Chiral 4-state clock chain, with J₁, J₂, J₃ and D₁

An infinite chain has angles φ that are multiples of 90°. The energy is the sum over i of w = J₁·cos(φᵢ − φᵢ₋₁) + J₂·cos(φᵢ − φᵢ₋₂) + J₃·cos(φᵢ − φᵢ₋₃) + D₁·cos(φᵢ − φᵢ₋₁ − 90°). Bound the least energy per site, E₀, over all sequences, for (J₁, J₂, J₃, D₁) = (1, −1, −2, −1), (−3, −9, 3, 5) and (4, 7, −1, −3).

Only the turns φᵢ − φᵢ₋₁ matter. Write each as a digit, in units of 90°. A sequence is a walk v → v′ on 16 states, the last two symbols, and w(x) is the cost of appending x. For any function u, u(v′) − u(v) telescopes, so E₀ ≥ min [w + u(v′) − u(v)] over all steps. Any cycle's mean cost is an upper bound, and the best u reaches the minimum mean cycle.

For (1, −1, −2, −1), no step is cheaper than appending 2 to 02, so E₀ ≥ −1 − 1 − 2 = −4. Let fₖ(v) = min [w + fₖ₋₁(v′)], with f₀ = 0, be the least cost of k steps from v.

v | w(0) | w(1) | w(2) | w(3) | f₁ | f₂ | f₃ | f₄
00 | −2 | −1 | 2 | 1 | −2 | −4 | −6 | −8
01 | 1 | 2 | −1 | −2 | −2 | −4 | −6 | −9
02 | 4 | −1 | −4 | 1 | −4 | −5 | −7 | −10
03 | 1 | −4 | −1 | 4 | −4 | −5 | −7 | −10
10 | 0 | 1 | 0 | −1 | −1 | −5 | −6 | −8
11 | 3 | 0 | −3 | 0 | −3 | −6 | −8 | −11
12 | 2 | −3 | −2 | 3 | −3 | −5 | −8 | −11
13 | −1 | −2 | 1 | 2 | −2 | −4 | −6 | −8
20 | 2 | −1 | −2 | 1 | −2 | −6 | −7 | −9
21 | 1 | −2 | −1 | 2 | −2 | −5 | −8 | −10
22 | 0 | −1 | 0 | 1 | −1 | −3 | −6 | −9
23 | 1 | 0 | −1 | 0 | −1 | −3 | −5 | −6
30 | 0 | −3 | 0 | 3 | −3 | −5 | −7 | −9
31 | −1 | 0 | 1 | 0 | −1 | −3 | −6 | −8
32 | 2 | 1 | −2 | −1 | −2 | −3 | −5 | −8
33 | 3 | −2 | −3 | 2 | −3 | −5 | −6 | −8

Cutting the walk into free pieces of k steps gives E₀ ≥ min fₖ/k = −4, −3, −8/3, −11/4. Karp's algorithm finds the cycle (112), which gives E₀ ≤ −8/3, leaving gaps of 22%, 5.6%, 0, 1.4%. Gaps are relative to the full range of the energy per site, from the minimum to the maximum mean cycle, 6. Take u = min [fₖ + (8/3)k] over k = 0 to 4. Then no excess Δ = w + u(v′) − u(v) + 8/3 is negative:

v | u | Δ(0) | Δ(1) | Δ(2) | Δ(3)
00 | 0 | 2/3 | 5/3 | 10/3 | 7/3
01 | 0 | 11/3 | 4 | 4/3 | 2/3
02 | −4/3 | 22/3 | 3 | 0 | 5
03 | −4/3 | 14/3 | 0 | 3 | 23/3
10 | 0 | 8/3 | 11/3 | 4/3 | 1/3
11 | −2/3 | 19/3 | 8/3 | 0 | 10/3
12 | −1/3 | 13/3 | 0 | 1 | 6
13 | 0 | 4/3 | 2/3 | 11/3 | 13/3
20 | −2/3 | 16/3 | 7/3 | 0 | 3
21 | 0 | 11/3 | 0 | 4/3 | 14/3
22 | 0 | 2 | 5/3 | 8/3 | 11/3
23 | 0 | 10/3 | 8/3 | 5/3 | 7/3
30 | −1/3 | 3 | 0 | 5/3 | 14/3
31 | 0 | 5/3 | 2 | 10/3 | 8/3
32 | 0 | 4 | 11/3 | 2/3 | 5/3
33 | −1/3 | 17/3 | 1 | 0 | 14/3

Δ vanishes along 12 → 21 → 11 → 12, which repeats (112), so E₀ = (3J₃ + 2D₁ − J₁ − J₂)/3 = −8/3. No other cycle ties. A cheapest fault, …(112) 12 (112)…, pays 4/3 on 21 → 12. Now vary D₁ alone. As E₀ is concave, certificates at the crossings and limits (not shown) prove the whole table.

a ground state | E₀ | range
(1) | 1 + D₁ | D₁ ≤ −9
(112) | (2D₁ − 6)/3 | −9 ≤ D₁ ≤ 0
(233) | (−6 − 2D₁)/3 | 0 ≤ D₁ ≤ 9
(3) | 1 − D₁ | D₁ ≥ 9

For (−3, −9, 3, 5), no step is cheaper than appending 3 to 21, so E₀ ≥ −9 − 3 − 5 = −17.

v | w(0) | w(1) | w(2) | w(3) | f₁ | f₂ | f₃ | f₄
00 | −9 | 5 | 9 | −5 | −9 | −18 | −27 | −36
01 | −3 | 11 | 3 | −11 | −11 | −15 | −29 | −33
02 | 3 | 5 | −3 | −5 | −5 | −12 | −26 | −30
03 | −3 | −1 | 3 | 1 | −3 | −15 | −24 | −33
10 | −12 | 2 | 12 | −2 | −12 | −21 | −30 | −39
11 | −6 | 14 | 6 | −14 | −14 | −18 | −32 | −36
12 | 6 | 8 | −6 | −8 | −8 | −15 | −29 | −33
13 | 0 | −4 | 0 | 4 | −4 | −18 | −22 | −36
20 | −15 | 5 | 15 | −5 | −15 | −24 | −33 | −42
21 | −3 | 17 | 3 | −17 | −17 | −21 | −35 | −39
22 | 9 | 5 | −9 | −5 | −9 | −18 | −27 | −36
23 | −3 | −7 | 3 | 7 | −7 | −21 | −25 | −39
30 | −12 | 8 | 12 | −8 | −12 | −21 | −30 | −39
31 | 0 | 14 | 0 | −14 | −14 | −18 | −32 | −36
32 | 6 | 2 | −6 | −2 | −6 | −15 | −24 | −33
33 | −6 | −4 | 6 | 4 | −6 | −18 | −27 | −36

So E₀ ≥ min fₖ/k = −17, −12, −35/3, −21/2. Karp's algorithm finds the cycle (0), which gives E₀ ≤ −9, leaving gaps of 35%, 13%, 12%, 6.5%. Gaps are relative to the full range, 23. Take u = min [fₖ + 9k] over k = 0 to 4. Then no excess Δ = w + u(v′) − u(v) + 9 is negative:

v | u | Δ(0) | Δ(1) | Δ(2) | Δ(3)
00 | 0 | 0 | 12 | 18 | 4
01 | −2 | 5 | 17 | 12 | 0
02 | 0 | 6 | 6 | 6 | 1
03 | 0 | 3 | 3 | 12 | 10
10 | −3 | 0 | 12 | 24 | 10
11 | −5 | 5 | 23 | 18 | 0
12 | −2 | 11 | 11 | 5 | 0
13 | 0 | 6 | 0 | 9 | 13
20 | −6 | 0 | 18 | 30 | 10
21 | −8 | 11 | 29 | 18 | 0
22 | 0 | 12 | 6 | 0 | 1
23 | −3 | 6 | 0 | 15 | 19
30 | −3 | 0 | 18 | 24 | 4
31 | −5 | 11 | 23 | 12 | 0
32 | 0 | 9 | 3 | 3 | 4
33 | 0 | 0 | 0 | 15 | 13

Δ vanishes along 00 → 00, which repeats (0), so E₀ = J₁ + J₂ + J₃ = −9. The only other such cycles, (2) and (13), share no state with it or each other, so there is no residual entropy. Now vary D₁ alone.

a ground state | E₀ | range
(1) | 9 + D₁ | D₁ ≤ −30
(011) | (2D₁ − 3)/3 | −30 ≤ D₁ ≤ −12
(0) | −9 | −12 ≤ D₁ ≤ 12
(033) | (−3 − 2D₁)/3 | 12 ≤ D₁ ≤ 30
(3) | 9 − D₁ | D₁ ≥ 30

For (4, 7, −1, −3), no step is cheaper than appending 2 to 20, so E₀ ≥ −4 − 7 − 1 = −12.

v | w(0) | w(1) | w(2) | w(3) | f₁ | f₂ | f₃ | f₄
00 | 10 | −3 | −10 | 3 | −10 | −13 | −24 | −34
01 | 4 | −9 | −4 | 9 | −9 | −19 | −29 | −39
02 | −2 | −3 | 2 | 3 | −3 | −14 | −24 | −34
03 | 4 | 3 | −4 | −3 | −4 | −8 | −19 | −27
10 | 11 | −2 | −11 | 2 | −11 | −14 | −25 | −35
11 | 5 | −10 | −5 | 10 | −10 | −20 | −30 | −40
12 | −3 | −4 | 3 | 4 | −4 | −15 | −25 | −35
13 | 3 | 4 | −3 | −4 | −4 | −9 | −18 | −26
20 | 12 | −3 | −12 | 3 | −12 | −15 | −26 | −36
21 | 4 | −11 | −4 | 11 | −11 | −21 | −31 | −41
22 | −4 | −3 | 4 | 3 | −4 | −16 | −24 | −34
23 | 4 | 5 | −4 | −5 | −5 | −10 | −19 | −27
30 | 11 | −4 | −11 | 4 | −11 | −14 | −25 | −35
31 | 3 | −10 | −3 | 10 | −10 | −20 | −30 | −40
32 | −3 | −2 | 3 | 2 | −3 | −15 | −23 | −33
33 | 5 | 4 | −5 | −4 | −5 | −9 | −20 | −28

So E₀ ≥ min fₖ/k = −12, −21/2, −31/3, −41/4. Karp's algorithm finds the cycle (1), which gives E₀ ≤ −10, leaving gaps of 10%, 2.5%, 1.7%, 1.3%. Gaps are relative to the full range, 20. Take u = min [fₖ + 10k] over k = 0 to 4. Then no excess Δ = w + u(v′) − u(v) + 10 is negative:

v | u | Δ(0) | Δ(1) | Δ(2) | Δ(3)
00 | 0 | 20 | 7 | 0 | 13
01 | 0 | 13 | 1 | 6 | 19
02 | 0 | 6 | 6 | 12 | 13
03 | 0 | 13 | 13 | 6 | 7
10 | −1 | 22 | 9 | 0 | 13
11 | 0 | 14 | 0 | 5 | 20
12 | 0 | 5 | 5 | 13 | 14
13 | 0 | 12 | 14 | 7 | 6
20 | −2 | 24 | 9 | 0 | 15
21 | −1 | 14 | 0 | 7 | 22
22 | 0 | 4 | 6 | 14 | 13
23 | 0 | 13 | 15 | 6 | 5
30 | −1 | 22 | 7 | 0 | 15
31 | 0 | 12 | 0 | 7 | 20
32 | 0 | 5 | 7 | 13 | 12
33 | 0 | 14 | 14 | 5 | 6

Δ vanishes along 11 → 11, which repeats (1), so E₀ = D₁ − J₂ = −10. No other cycle ties. A cheapest fault, …(1) 211 (1)…, pays 5 on 11 → 12 and 5 on 12 → 21, or 10 in all. Now vary J₃ alone.

a ground state | E₀ | range
(112) | (3J₃ − 17)/3 | J₃ ≤ −13/3
(1) | −10 | −13/3 ≤ J₃ ≤ 7
(011) | −3 − J₃ | J₃ ≥ 7